Effective mass along ∇z from the ground state's density, in a tetragonal lattice with space group P4/ncc

In the infinite continuum, H = −∇² + (∇²√ρ)/√ρ has ground state √ρ, where

ρ = 1 − 0.35 C₁ + 0.5 C₂
C₁ = sin x sin 2z + sin y sin 2z
C₂ = sin 2x cos y sin z − cos x sin 2y sin z

The coordinates are the phases of the reciprocal basis vectors, in which ∇² = ∂x² + ∂y² + 0.75∂z². For small k along ∇z the lowest band is φ|k|². Bound φ = m/m*, which is also a mean-field condensate's superfluid fraction at this density.

Bounds are rounded outwards (lower ones down, upper ones up). Percentages come from the printed numbers.

For periodic u, the state √ρ exp(iκ(z + u)) has energy κ²J, where J = ⟨ρ|∇(z + u)|²⟩ is a mean over the cell. The best u is exact to order κ², so φ = min J/0.75. Subdividing the cell proves 0.23 ≤ ρ ≤ 1.77, so φ ≥ 0.23. By Cauchy–Schwarz, any conserved current also gives a lower bound. A uniform one gives φ ≥ 1/⟨1/ρ⟩ ≥ 0.84, and straight streamlines (Leggett) the mean of each line's harmonic mean, φ ≥ 0.85. At fixed z, ρ averages to 1, so no u(z) improves on φ ≤ 1.

Any u has a residual r = ∇·ρ∇(z + u), and correcting it would lower J by exactly ⟨r (−∇·ρ∇)⁻¹ r⟩. Replacing ρ there by its extremes puts the minimum between J − R/0.23 and J − R/1.77, where R = ⟨r (−∇²)⁻¹ r⟩. These 14 waves are needed, with −∇²f = tf:

wave | t | mean square
f₁ = sin x cos 2z + sin y cos 2z | 4 | 1/2
f₂ = sin 2x cos y cos z − cos x sin 2y cos z | 5.75 | 1/4
f₃ = sin 2z | 3 | 1/2
f₄ = sin x sin y sin 2z | 5 | 1/8
f₅ = cos 2x sin 2z + cos 2y sin 2z | 7 | 1/2
f₆ = cos 3x cos y sin z − cos x cos 3y sin z | 10.75 | 1/4
f₇ = sin 4z | 12 | 1/2
f₈ = sin 3x sin y sin 2z + sin x sin 3y sin 2z | 13 | 1/4
f₉ = sin x sin y sin 4z | 14 | 1/8
f₁₀ = cos 2x sin 4z + cos 2y sin 4z | 16 | 1/2
f₁₁ = cos 3x cos y sin 3z − cos x cos 3y sin 3z | 16.75 | 1/4
f₁₂ = cos 4x sin 2z + cos 4y sin 2z | 19 | 1/2
f₁₃ = sin 3x sin 3y sin 2z | 21 | 1/8
f₁₄ = cos 4x cos 2y sin 2z + cos 2x cos 4y sin 2z | 23 | 1/4

∇z·∇C₁ = 1.5 f₁ and ∇z·∇C₂ = 0.75 f₂. So u = 0 has r = −0.525 f₁ + 0.375 f₂ and R = 0.525²×(1/2)/4 + 0.375²×(1/4)/5.75 ≈ 0.04057, giving 0.764 ≤ φ ≤ 0.970, which gains nothing from below. Next vary u in f₁ and f₂.

−∇·(C₁∇f₁) = 3 f₇ + 7 f₉ − 2 f₁₀
−∇·(C₂∇f₁) = (9/8) f₆ − (15/8) f₁₁
−∇·(C₁∇f₂) = −(25/16) f₆ − (37/16) f₁₁
−∇·(C₂∇f₂) = (3/8) f₃ − (5/8) f₄ + (7/16) f₅ − (13/8) f₈ − (19/16) f₁₂ − (21/8) f₁₃ − (23/16) f₁₄

With coefficients c₁ and c₂, J = 0.75 + 0.525 c₁ − 0.1875 c₂ + 2 c₁² + 1.4375 c₂². Near its minimum, u = −0.13 f₁ + 0.07 f₂ has J ≈ 0.7095 and
r = −0.005 f₁ − 0.0275 f₂ − 0.013125 f₃ + 0.021875 f₄ − 0.0153125 f₅ + 0.03484375 f₆ − 0.1365 f₇ + 0.056875 f₈ − 0.3185 f₉ + 0.091 f₁₀ − 0.17853125 f₁₁ + 0.0415625 f₁₂ + 0.091875 f₁₃ + 0.0503125 f₁₄.
Then R ≈ 0.00272 (its largest parts being 33% from f₉, 29% from f₇ and 17% from f₁₁), so 0.930 ≤ φ ≤ 0.944. The best u has the symmetry of ∇z·∇ρ, and all such waves up to a cutoff give:

symmetrized waves in u | J/0.75 ≤ | φ ≥ | φ ≤ | width/(1 − φ) | time
6 with t ≤ 5.75 | 0.946 | 0.930 | 0.944 | 24% | 1 ms
14 with t ≤ 12 | 0.9447 | 0.9336 | 0.9433 | 17% | 1 ms
32 with t ≤ 21 | 0.9421 | 0.9403 | 0.9419 | 2.7% | 5 ms
72 with t ≤ 37 | 0.94164 | 0.94139 | 0.94160 | 0.36% | 2 ms
159 with t ≤ 64.75 | 0.941568 | 0.941537 | 0.941564 | 0.046% | 7 ms
350 with t ≤ 109.75 | 0.9415593 | 0.9415563 | 0.9415589 | 0.0044% | 18 ms
517 with t ≤ 143 | 0.94155848 | 0.94155796 | 0.94155842 | 0.00079% | 37 ms

So 1.06206898 ≤ m*/m ≤ 1.06206951. Second order in ρ − 1 gives 1 − 0.04057/0.75, which is provably too high, by about 7.4% of 1 − φ. Along ∇x, φ lies in [0.9622, 0.9624], so that direction is lighter.

Changing the modulation gives:

ρ | second order | certified φ
1 − 0.175 C₁ + 0.25 C₂ | 0.9865 | [0.9862, 0.9863]
1 + 0.5 C₂ | 0.9918 | [0.9915, 0.9916]
1 − 0.35 C₁ | 0.9541 | [0.9509, 0.9510]